Testing the largest local energy for a quadratic-plus-sextic potential on the line

(a) A particle on the line has H = −d²/dx² + V with V = x⁶/4 − x² (ħ²/2m = 1). E₀ is its lowest energy. The ground state has no node, so work among even states. By symmetry all formulas are written for x > 0. Let φ > 0 have −φ′/φ = W, where W = −3x³ − x. Prove or refute the claim E₀ ≤ sup Hφ/φ.
(b) As in (a), with V = x⁶/2 − x² and W = −4x³ − x/2.
(c) As in (a), with V = 2x⁶ − x² and W = −4x³ − x/2.

Bounds are rounded outwards (lower ones down, upper ones up). Gaps and percentages come from the rounded numbers as printed.

(a) The local energy is U = Hφ/φ = V + W′ − W². Here
  W′ = −9x² − 1 and W² = 9x⁶ + 6x⁴ + x²
  U = −35x⁶/4 − 6x⁴ − 11x² − 1
  −1 − U = 35x⁶/4 + 6x⁴ + 11x² ≥ 0
so sup U ≤ −1. That would bound E₀ if φ were a trial state, but it is not normalizable.

The other half of Barta's inequality, E₀ ≥ inf U, holds for any other W too, and needs no decay. With W = ax², U = x⁶/4 − a²x⁴ − x² + 2ax, and inf U is largest near a = 0.595. For W = 3x²/5,
  W′ = 6x/5 and W² = 9x⁴/25
  U = x⁶/4 − 9x⁴/25 − x² + 6x/5
  U + 1/50 = x⁶/4 − 9x⁴/25 − x² + 6x/5 + 1/50 = x(x − 6/5)²(x³/4 + 3x²/5 + 18x/25 + 108/125) + (23/625)(x − 3/5)² + 211/31250 ≥ 0
so E₀ ≥ −1/50 = −0.02. That exceeds −1, so the claim is false.

Upper bound. Take ψ = (1 + 4x²/3)χ with χ = e^(−x²), so that ψ′/χ = 2x/3 − 8x³/3. Averaging over the normalized χ², ⟨xⁿ⁺²⟩/⟨xⁿ⟩ = (n + 1)/4, so ⟨x²⟩ = 1/4, ⟨x⁴⟩ = 3/16, ⟨x⁶⟩ = 15/64, ⟨x⁸⟩ = 105/256 and ⟨x¹⁰⟩ = 945/1024. Then
  norm = ⟨16x⁴/9 + 8x²/3 + 1⟩ = 1/3 + 2/3 + 1 = 2
  kinetic = ⟨64x⁶/9 − 32x⁴/9 + 4x²/9⟩ = 5/3 − 2/3 + 1/9 = 10/9
  potential = ⟨4x¹⁰/9 + 2x⁸/3 − 55x⁶/36 − 8x⁴/3 − x²⟩ = 105/256 + 35/128 − 275/768 − 1/2 − 1/4 = −163/384
and E₀ ≤ (10/9 − 163/384)/2 = 791/2304 < 0.344.

So −0.020 ≤ E₀ ≤ 0.344, a gap of 34% of the zero-point energy (1.08). Numerically (uncertified) E₀ ≈ 0.3112. On the same scale the lower bound misses it by 31%, and the upper by 3.0%.

(b) Here
  W′ = −12x² − 1/2 and W² = 16x⁶ + 4x⁴ + x²/4
  U = −31x⁶/2 − 4x⁴ − 53x²/4 − 1/2
  −1/2 − U = 31x⁶/2 + 4x⁴ + 53x²/4 ≥ 0
so sup U ≤ −1/2 = −0.5. That would bound E₀ if φ were a trial state, but it is not normalizable.

With W = ax², U = x⁶/2 − a²x⁴ − x² + 2ax, and inf U is largest near a = 1.13. For W = x²,
  W′ = 2x and W² = x⁴
  U = x⁶/2 − x⁴ − x² + 2x
  U = x²(x − 4/3)²(x²/2 + 4x/3 + 5/3) + (56/27)x(x − 107/112)² + 647x/6048 ≥ 0
so E₀ ≥ 0. That exceeds −1/2, so the claim is false.

Upper bound. Take ψ = (1 + 3x²/2)χ with χ = e^(−5x²/4), so that ψ′/χ = x/2 − 15x³/4. Averaging over the normalized χ², ⟨xⁿ⁺²⟩/⟨xⁿ⟩ = (n + 1)/5, so ⟨x²⟩ = 1/5, ⟨x⁴⟩ = 3/25, ⟨x⁶⟩ = 3/25, ⟨x⁸⟩ = 21/125 and ⟨x¹⁰⟩ = 189/625. Then
  norm = ⟨9x⁴/4 + 3x² + 1⟩ = 27/100 + 3/5 + 1 = 187/100
  kinetic = ⟨225x⁶/16 − 15x⁴/4 + x²/4⟩ = 27/16 − 9/20 + 1/20 = 103/80
  potential = ⟨9x¹⁰/8 + 3x⁸/2 − 7x⁶/4 − 3x⁴ − x²⟩ = 1701/5000 + 63/250 − 21/100 − 9/25 − 1/5 = −889/5000
and E₀ ≤ (103/80 − 889/5000)/(187/100) = 11097/18700 < 0.594.

So 0.000 ≤ E₀ ≤ 0.594, a gap of 54% of the zero-point energy (1.11). Numerically (uncertified) E₀ ≈ 0.5611. On the same scale the lower bound misses it by 51%, and the upper by 3.0%.

(c) Here
  W′ = −12x² − 1/2 and W² = 16x⁶ + 4x⁴ + x²/4
  U = −14x⁶ − 4x⁴ − 53x²/4 − 1/2
  −1/2 − U = 14x⁶ + 4x⁴ + 53x²/4 ≥ 0
so sup U ≤ −1/2 = −0.5. That would bound E₀ if φ were a trial state, but it is not normalizable.

With W = ax, U = 2x⁶ − (a² + 1)x² + a, and inf U is largest near a = 0.908. For W = x,
  W′ = 1 and W² = x²
  U = 2x⁶ − 2x² + 1
  U − 1/5 = 2x⁶ − 2x² + 4/5 = 2x²(x² − 1/2)² + 2(x² − 5/8)² + 3/160 ≥ 0
so E₀ ≥ 1/5 = 0.2. That exceeds −1/2, so the claim is false.

Upper bound. Take ψ = (1 + x²)χ with χ = e^(−3x²/2), so that ψ′/χ = −3x³ − x. Averaging over the normalized χ², ⟨xⁿ⁺²⟩/⟨xⁿ⟩ = (n + 1)/6, so ⟨x²⟩ = 1/6, ⟨x⁴⟩ = 1/12, ⟨x⁶⟩ = 5/72, ⟨x⁸⟩ = 35/432 and ⟨x¹⁰⟩ = 35/288. Then
  norm = ⟨x⁴ + 2x² + 1⟩ = 1/12 + 1/3 + 1 = 17/12
  kinetic = ⟨9x⁶ + 6x⁴ + x²⟩ = 5/8 + 1/2 + 1/6 = 31/24
  potential = ⟨2x¹⁰ + 4x⁸ + x⁶ − 2x⁴ − x²⟩ = 35/144 + 35/108 + 5/72 − 1/6 − 1/6 = 131/432
and E₀ ≤ (31/24 + 131/432)/(17/12) = 689/612 < 1.126.

So 0.200 ≤ E₀ ≤ 1.126, a gap of 68% of the zero-point energy (1.36). Numerically (uncertified) E₀ ≈ 1.0908. On the same scale the lower bound misses it by 66%, and the upper by 2.6%.